A Bose mixture of 2 + 3 particles with masses 1 and 2

In the 3D continuum (ħ = 1), 2 bosons A of mass 1 and 3 bosons B of mass 2 attract through −g/r, with g = 1 for AA, 2 for BB and 3 for AB. Bound the lowest energy E at zero total momentum.

Final and intermediate bounds are rounded outwards (lower ones down, upper ones up). Gaps come from the printed bounds.

1. Sharing the kinetic energy. Give like pairs k = (pᵢ − pⱼ)/2, and unlike ones, with i in A, k = xpᵢ − ypⱼ, where x + y = 1. Each k is conjugate to its pair's separation, so if the kinetic energy is Σ ak², H is a sum of hydrogen atoms, each at least −g²/(4a). Let S and S′ be each species' sum of p², and ±Q its total momentum. Then Σ k² is (2S − Q²)/4 over AA, (3S′ − Q²)/4 over BB, and 3x²S + 2y²S′ + 2xyQ² over AB. Matching the kinetic energy fixes the three a. The best x below comes from a scan.
x = 1/2: 0.52(2S − Q²)/4 + 0.12(3S′ − Q²)/4 + 0.32(3S/4 + S′/2 + Q²/2) = S/2 + S′/4,
so E ≥ −(1²/0.52 + 3·2²/0.12 + 6·3²/0.32)/4 = −14075/208 ≥ −67.67.
x = 2/3: (1/4)(2S − Q²)/4 + (1/4)(3S′ − Q²)/4 + (9/32)(4S/3 + 2S′/9 + 4Q²/9) = S/2 + S′/4,
so E ≥ −(1²/(1/4) + 3·2²/(1/4) + 6·3²/(9/32))/4 = −61.
x = 0.6: (61/169)(2S − Q²)/4 + (35/169)(3S′ − Q²)/4 + (50/169)(1.08S + 0.32S′ + 0.48Q²) = S/2 + S′/4,
so E ≥ −(1²/(61/169) + 3·2²/(35/169) + 6·3²/(50/169))/4 ≥ −60.81.

2. Local energy. For ψ > 0, E is at least the least Hψ/ψ (Barta). Take a product of e^(−cr) over pairs, with c = μg and μ the reduced mass. Every 1/r cancels, each pair leaves −c²/(2μ), and each angle leaves −w cos θ, with w the product of the corner's two c over its mass. Maximize each triangle's three angles together. With unit vectors eᵢ along the opposite sides, taken round the triangle, Σ wᵢ cos θᵢ = w₁w₂w₃(Σ 1/wᵢ² − |Σ eᵢ/wᵢ|²)/2. Drop the square, unless one 1/w outweighs the other two: then the maximum is on a line, the two larger w less the smallest. Here c = 1/2 for AA, 2 for BB and 2 for AB, and the pairs leave −1/4 − 3·2 − 6·3 = −97/4.
Three triangles AAB: w = 1, 1, 2 give at most (2·1 + 2·1 + 1/2)/2 = 2.25
Six triangles ABB: w = 4, 2, 2 give at most (4·2/2 + 4·2/2 + 2·2/4)/2 = 4.5
One triangle BBB: w = 2, 2, 2 give at most 3·2/2 = 3
So E ≥ −97/4 − 3·2.25 − 6·4.5 − 3 = −61.

3. Product states. Any state bounds E from above, by −V²/(4T) after the best dilation, where V is its attraction and T its kinetic energy less the centre of mass's. N particles of mass m add N(1/m − 1/8)⟨p²⟩/2 to T. Clouds from e^(−ar) and e^(−br) have ⟨1/r₁₂⟩ = ab(a² + 3ab + b²)/(a + b)³, which is 5a/8 at a = b. For e^(−ar²/2) and e^(−br²/2) it's 2√(ab/(π(a + b))). T is 7/8 of an A's ⟨p²⟩ plus 9/16 of a B's.
With A in e^(−3r) and B in e^(−4r), T = (7/8)·9 + (9/16)·16 = 135/8 and V = 5·3/8 + 6·5·4/8 + 18·3·4·(3² + 3·3·4 + 4²)/7³ ≥ 55.288. So E ≤ −55.288²/(4·(135/8)) ≤ −45.28.
With A in e^(−2r²) and B in e^(−7r²/2), T = 1.5·((7/8)·4 + (9/16)·7) = 357/32 and V = (2/√π)(√2 + 6·√(7/2) + 18·√(28/11)) ≥ 46.666. So E ≤ −46.666²/(4·(357/32)) ≤ −48.80.

Result: −60.81 ≤ E ≤ −48.80. Relative to the trial state's total binding, 48.80, the gaps are 38.7% (shared kinetic energy at x = 1/2), 25.0% (shared kinetic energy at x = 2/3), 24.6% (shared kinetic energy at x = 0.6) and 25.0% (local energy). Alone, each species' energy is at least −N²(N − 1)mg²/16 (Hall–Post), or −1/4 − 9 in all, so mixing gains at least 39.55.

Second case. 2 bosons A of mass 1 and 3 bosons B of mass 2 attract through −g/r, with g = 3 for AA, 2 for BB and 1 for AB.

1. Sharing the kinetic energy.
x = 1/2: 0.52(2S − Q²)/4 + 0.12(3S′ − Q²)/4 + 0.32(3S/4 + S′/2 + Q²/2) = S/2 + S′/4,
so E ≥ −(3²/0.52 + 3·2²/0.12 + 6·1²/0.32)/4 = −7075/208 ≥ −34.02.
x = 2/3: (1/4)(2S − Q²)/4 + (1/4)(3S′ − Q²)/4 + (9/32)(4S/3 + 2S′/9 + 4Q²/9) = S/2 + S′/4,
so E ≥ −(3²/(1/4) + 3·2²/(1/4) + 6·1²/(9/32))/4 = −79/3 ≥ −26.34.
x = 5/8: (47/147)(2S − Q²)/4 + (11/49)(3S′ − Q²)/4 + (128/441)(75S/64 + 9S′/32 + 15Q²/32) = S/2 + S′/4,
so E ≥ −(3²/(47/147) + 3·2²/(11/49) + 6·1²/(128/441))/4 ≥ −25.57.

2. Local energy. Here c = 3/2 for AA, 2 for BB and 2/3 for AB, and the pairs leave −9/4 − 3·2 − 6·(1/3) = −41/4.
Three triangles AAB: w = 1, 1, 2/9 give at most 1 + 1 − 2/9 ≤ 1.778
Six triangles ABB: w = 4/9, 2/3, 2/3 give at most ((2/3)·(2/3)/(4/9) + (2/3)·(4/9)/(2/3) + (2/3)·(4/9)/(2/3))/2 ≤ 0.9445
One triangle BBB: w = 2, 2, 2 give at most 3·2/2 = 3
So E ≥ −41/4 − 3·1.778 − 6·0.9445 − 3 ≥ −24.26.

3. Product states. T is 7/8 of an A's ⟨p²⟩ plus 9/16 of a B's.
With A in e^(−2r) and B in e^(−3r), T = (7/8)·4 + (9/16)·9 = 137/16 and V = 3·5·2/8 + 6·5·3/8 + 6·2·3·(2² + 3·2·3 + 3²)/5³ = 23.928. So E ≤ −23.928²/(4·(137/16)) ≤ −16.71.
With A in e^(−2r²) and B in e^(−9r²/2), T = 1.5·((7/8)·4 + (9/16)·9) = 411/32 and V = (2/√π)(3·√2 + 6·√(9/2) + 6·√(36/13)) ≥ 30.415. So E ≤ −30.415²/(4·(411/32)) ≤ −18.00.

Result: −24.26 ≤ E ≤ −18.00. Relative to the trial state's total binding, 18.00, the gaps are 89.0% (shared kinetic energy at x = 1/2), 46.3% (shared kinetic energy at x = 2/3), 42.1% (shared kinetic energy at x = 5/8) and 34.8% (local energy). Alone, each species' energy is at least −N²(N − 1)mg²/16 (Hall–Post), or −9/4 − 9 in all, so mixing gains at least 6.75.

Third case. 2 bosons A of mass 1 and 3 bosons B of mass 2 attract through −g/r, with g = 4 for AA, 1 for BB and 2 for AB.

1. Sharing the kinetic energy.
x = 1/2: 0.52(2S − Q²)/4 + 0.12(3S′ − Q²)/4 + 0.32(3S/4 + S′/2 + Q²/2) = S/2 + S′/4,
so E ≥ −(4²/0.52 + 3·1²/0.12 + 6·2²/0.32)/4 = −425/13 ≥ −32.70.
x = 2/3: (1/4)(2S − Q²)/4 + (1/4)(3S′ − Q²)/4 + (9/32)(4S/3 + 2S′/9 + 4Q²/9) = S/2 + S′/4,
so E ≥ −(4²/(1/4) + 3·1²/(1/4) + 6·2²/(9/32))/4 = −121/3 ≥ −40.34.
x = 0.51: (31789/63001)(2S − Q²)/4 + (8195/63001)(3S′ − Q²)/4 + (20000/63001)(0.7803S + 0.4802S′ + 0.4998Q²) = S/2 + S′/4,
so E ≥ −(4²/(31789/63001) + 3·1²/(8195/63001) + 6·2²/(20000/63001))/4 ≥ −32.60.

2. Local energy. Here c = 2 for AA, 1 for BB and 4/3 for AB, and the pairs leave −4 − 3·(1/2) − 6·(4/3) = −27/2.
Three triangles AAB: w = 8/3, 8/3, 8/9 give at most 8/3 + 8/3 − 8/9 ≤ 4.445
Six triangles ABB: w = 16/9, 2/3, 2/3 give at most ((16/9)·(2/3)/(2/3) + (16/9)·(2/3)/(2/3) + (2/3)·(2/3)/(16/9))/2 ≤ 1.903
One triangle BBB: w = 1/2, 1/2, 1/2 give at most 3·(1/2)/2 = 0.75
So E ≥ −27/2 − 3·4.445 − 6·1.903 − 0.75 ≥ −39.01.

3. Product states. T is 7/8 of an A's ⟨p²⟩ plus 9/16 of a B's.
With A in e^(−7r) and B in e^(−8r), T = (7/8)·49 + (9/16)·64 = 631/8 and V = 4·5·7/8 + 3·5·8/8 + 12·7·8·(7² + 3·7·8 + 8²)/15³ ≥ 88.450. So E ≤ −88.450²/(4·(631/8)) ≤ −24.79.
With A in e^(−2r²) and B in e^(−5r²/2), T = 1.5·((7/8)·4 + (9/16)·5) = 303/32 and V = (2/√π)(4·√2 + 3·√(5/2) + 12·√(20/9)) ≥ 31.920. So E ≤ −31.920²/(4·(303/32)) ≤ −26.90.

Result: −32.60 ≤ E ≤ −26.90. Relative to the trial state's total binding, 26.90, the gaps are 21.6% (shared kinetic energy at x = 1/2), 50.0% (shared kinetic energy at x = 2/3), 21.2% (shared kinetic energy at x = 0.51) and 45.0% (local energy). Alone, each species' energy is at least −N²(N − 1)mg²/16 (Hall–Post), or −4 − 9/4 in all, so mixing gains at least 20.65.